Weighted clusters for a compass–Heisenberg-type model on an eight-coordinated cubic net, K = (−1, −1, −1), J = −0.2

Spins 1/2 with Pauli matrices σ = (X, Y, Z) sit on an infinite eight-coordinated cubic net. Its 3D cell has six sites (A1 to A4, B1, B2), and A2(0,0,1) is A2 shifted by (0,0,1) cells. Each cell's 24 bonds form three symmetry classes:
class 1, K₁ = −1: x-bonds A1–A2, A1–A4, A2–A3, A3–A4; y-bonds A1–A2(0,0,1), A1–A4(1,1,1), A2–A3(1,0,0), A3–A4(0,1,0) (making a connected net)
class 2, K₂ = −1: x-bonds A1–B2(−1,−2,0), A2–B2(0,0,1), A3–B2(−1,−1,−1), A4–B2(−2,−1,0); y-bonds A1–B1(−1,1,1), A2–B1, A3–B1(0,2,1), A4–B1(−1,0,−1) (making separate nets)
class 3, K₃ = −1: z-bonds A1–B1(−1,0,1), A1–B2(−2,−2,0), A2–B1(1,1,1), A2–B2(0,−1,1), A3–B1(0,2,0), A3–B2, A4–B1(−2,0,−1), A4–B2(−2,−1,−1) (making a connected net)
H = Σ K σᵞᵢσᵞⱼ + J Σ σᵢ·σⱼ counts each bond once, with J = −0.2. Here γ is the bond's own axis. Bound the ground-state energy per site, e.

Bounds are rounded outwards (lower ones down, upper ones up). Unless stated otherwise, gaps and percentages come from the printed numbers.

Let k₁, k₂, k₃ be the means of ⟨σᵞσᵞ⟩ over each class and c₁, c₂, c₃ those of ⟨σ·σ⟩ over each class. Then e = −(4/3)k₁ − (4/3)k₂ − (4/3)k₃ − (4/15)c₁ − (4/15)c₂ − (4/15)c₃. A symmetry that permutes the bonds' axes permutes X, Y and Z with them, by a rotation that includes time reversal if the permutation is odd. One bond is diagonal in Bell states, with levels 1.6, 0.8, −1.2, −1.2. Term by term, e ≥ −4 × 1.2 = −4.8000.

Any state bounds e from above. These repeat a unit along the given cell vectors, perhaps with commuting or disjoint gates on top, so that interval arithmetic can evaluate them on the infinite lattice.
optimized unit | repeated by | e ≤
six unentangled spins | (1,0,0) (0,1,0) (0,0,1) | −2.3060
six spins with 24 commuting gates exp(−iθSᶻSᶻ), one a bond, in local axes | (1,0,0) (0,1,0) (0,0,1) | −2.4078
one 16-site and one 2-site cluster | (1,1,0) (1,0,1) (1,−1,−1) | −2.3462
one 16-site and one 2-site cluster joined by three 4-site and two 3-site gates | (1,1,0) (1,0,1) (1,−1,−1) | −2.3741

For Anderson's cluster bound, spread one cell's total couplings, −8 for k₁, −8 for k₂, −8 for k₃, −1.6 for c₁, −1.6 for c₂ and −1.6 for c₃, over the matching terms in a cluster, to make an operator W. Averaged over its symmetry copies, ⟨W⟩ = 6e in the ground state, so e ≥ λ/6 for its lowest eigenvalue λ. The weights can be tuned, and other terms added with weights that cancel over equivalent places, since neither changes that average. These are five of 35 clusters tried with tuned weights, each the best trade-off of bound and simplicity in its size range, except IV, picked as a weaker contrast:
I, a class-3 bond with four of its 14 neighbours: A1, B1(−1,0,1), A3(−1,−2,0), B2(−1,−2,0), B2(−2,−2,0), A2(0,0,1)
II, a square with four of its 24 neighbours: A1, B1(−1,0,1), A3(−1,−2,0), B2(−1,−2,0), B1(−1,0,0), B2(−2,−2,0), A2(0,0,1), A2(−1,−2,0)
III, A1 with its eight neighbours and two further sites: A1, A4, A2(0,0,1), B1(−1,0,1), B2(−2,−2,0), B1(−1,1,1), B2(−1,−2,0), A2, A4(1,1,1), A3(−1,−2,0), A3(−1,−1,1)
IV, a square with six of its 24 neighbours and one further site: A1, B1(−1,0,1), A3(−1,−2,0), B2(−1,−2,0), A1(0,−1,0), A3(0,−1,1), A2(0,−1,1), B1(−1,0,0), B2(−2,−2,0), A2(−2,−1,0), A2(−1,−1,−1)
V, B1 with its eight neighbours and four further sites: B1, A1(1,0,−1), A3(0,−2,0), A2(−1,−1,−1), A4(2,0,1), A2, A4(1,0,1), A1(1,−1,−1), A3(0,−2,−1), A1(0,0,−1), A4(2,0,0), A3(1,−1,1), A2(−1,−2,−1)

The table has certified lower bounds on e, with the number of free weights in brackets. The gap is from a row's best bound to the best trial state's energy, relative to that energy's magnitude, 2.4078.
cluster | sites | bonds by class | equal weights | tuned weights | added pair terms | added four-site terms | gap | seconds
I | 6 | 1+2+3 | −3.1337 | −2.9229 (6) | −2.8944 (15) | −2.8776 (23) | 20% | 0.2
II | 8 | 2+2+4 | −2.8789 | −2.8620 (2) | −2.8528 (7) | not run | 18% | 0.2
III | 11 | 4+4+4 | −2.9501 | −2.7836 (6) | −2.7610 (14) | not run | 15% | 3
IV | 11 | 2+4+6 | −3.3537 | −3.2362 (6) | −3.1838 (18) | not run | 32% | 4
V | 13 | 4+4+4 | −3.8867 | none free | −3.1161 (8) | not run | 29% | 13
On III, tuned weights close 31% of the gap from −2.9501 and added pair terms 4.2%. The 11 sites of III beat the 13 of V by 0.3551.

Number the sites of III from 1 to 11. Each row's terms share its weight evenly.
for | terms | equal weight | mean in a ground state of that W | tuned weight
k₁ | 1–2, 1–3 | −4 | 0.653 | −4
k₁ | 1–8, 1–9 | −4 | 0.653 | −4
k₂ | 1–6, 1–7 | −4 | 0.560 | −6.7
k₂ | 4–10, 5–11 | −4 | 0.789 | −1.3
k₃ | 1–4, 1–5 | −4 | 0.243 | −6.3
k₃ | 6–11, 7–10 | −4 | 0.564 | −1.7
c₁ | 1–2, 1–3 | −0.8 | 0.797 | −0.8
c₁ | 1–8, 1–9 | −0.8 | 0.797 | −0.8
c₂ | 1–6, 1–7 | −0.8 | 0.792 | −1.9
c₂ | 4–10, 5–11 | −0.8 | 0.927 | 0.3
c₃ | 1–4, 1–5 | −0.8 | 0.779 | −0.9
c₃ | 6–11, 7–10 | −0.8 | 0.720 | −0.7
Equal weights let k₃ be 0.243 on 1–4 but 0.564 on the equivalent 6–11. Tuning gives these two terms the weights −3.2 and −0.85, and both means become 0.444 in a mixture of the tuned W's lowest states. With these rounded weights, interval Cholesky factorization proves W ≥ −16.7014, so e ≥ −2.7836.

That optimum still tells apart operators that the lattice makes equivalent. Added terms equalize the sets (a), (b) and (c) in turn, each the best of up to four tried, using three of the eight further free weights.
set | added terms | mean just before its turn | weight
(a) | X₁X₁₀, Y₁Y₁₁ | 0.216 | −1.3
(a) | X₁X₁₁, Y₁Y₁₀ | 0.411 | 1.3
(b) | X₁X₅, Y₁Y₄ | 0.378 | −0.9
(b) | X₇X₁₀, Y₆Y₁₁ | 0.504 | 0.9
(c) | Z₁Z₆, Z₁Z₇ | 0.163 | −0.4
(c) | Z₄Z₁₀, Z₅Z₁₁ | 0.435 | 0.4
The twelve earlier weights are now −4, −4, −6.7, −1.3, −6.7, −1.3, −0.8, −0.8, −1.3, −0.3, −1.1, −0.5. With this rounding, W ≥ −16.5733, so e ≥ −2.7623, a gain of 0.0213. With unrounded weights, the three steps bring 44%, 22% and 34% of the gain. The table's −2.7610 comes from a separate certificate, with all 14 free weights tuned to seven decimals.

The best lower bound is the table's entry for III with added pair terms, whose certificate isn't printed. So −2.7610 ≤ e ≤ −2.4078, which is 0.1018 to 0.4550 below the unentangled state's −2.3060. Diagonalizing 12 sites with periods (1,1,0) (1,0,1) (0,1,1) gives an uncertified −2.4300.
uncertified mean | optimum of cluster III | best trial state | difference × coefficient in e
k₁ | 0.5978 | 0.5099 | 0.1172
k₂ | 0.5742 | 0.6506 | −0.1019
k₃ | 0.4091 | 0.1141 | 0.3933
c₁ | 0.7844 | 0.9621 | −0.0474
c₂ | 0.8213 | 0.8335 | −0.0033
c₃ | 0.8423 | 0.8611 | −0.0050
The last column adds up to 0.3529, which differs from cluster III's gap of 0.3532 owing to rounding.

Retuning cluster III, without added terms, at other values of J gives these bounds, beside some of its uncertified means:
J | e ≥ | c₁ | c₂ | c₃
−0.8 | −4.9264 | 0.92 | 0.96 | 0.93
−0.6 | −4.1854 | 0.89 | 0.94 | 0.91
−0.4 | −3.4656 | 0.86 | 0.91 | 0.88
0 | −2.1933 | 0.60 | 0.59 | 0.45
0.2 | −1.9305 | 0.23 | 0.20 | 0.23
0.6 | −2.1590 | −1.09 | −1.23 | 0.91
Used as a trial state at another J, the original ground state has energy e + ((4/3)c₁ + (4/3)c₂ + (4/3)c₃)(J + 0.2), which can't be below that row's bound. Since e ≤ −2.4078, J = 0.2 gives (4/3)c₁ + (4/3)c₂ + (4/3)c₃ ≥ (−1.9305 + 2.4078)/0.4 ≥ 1.193.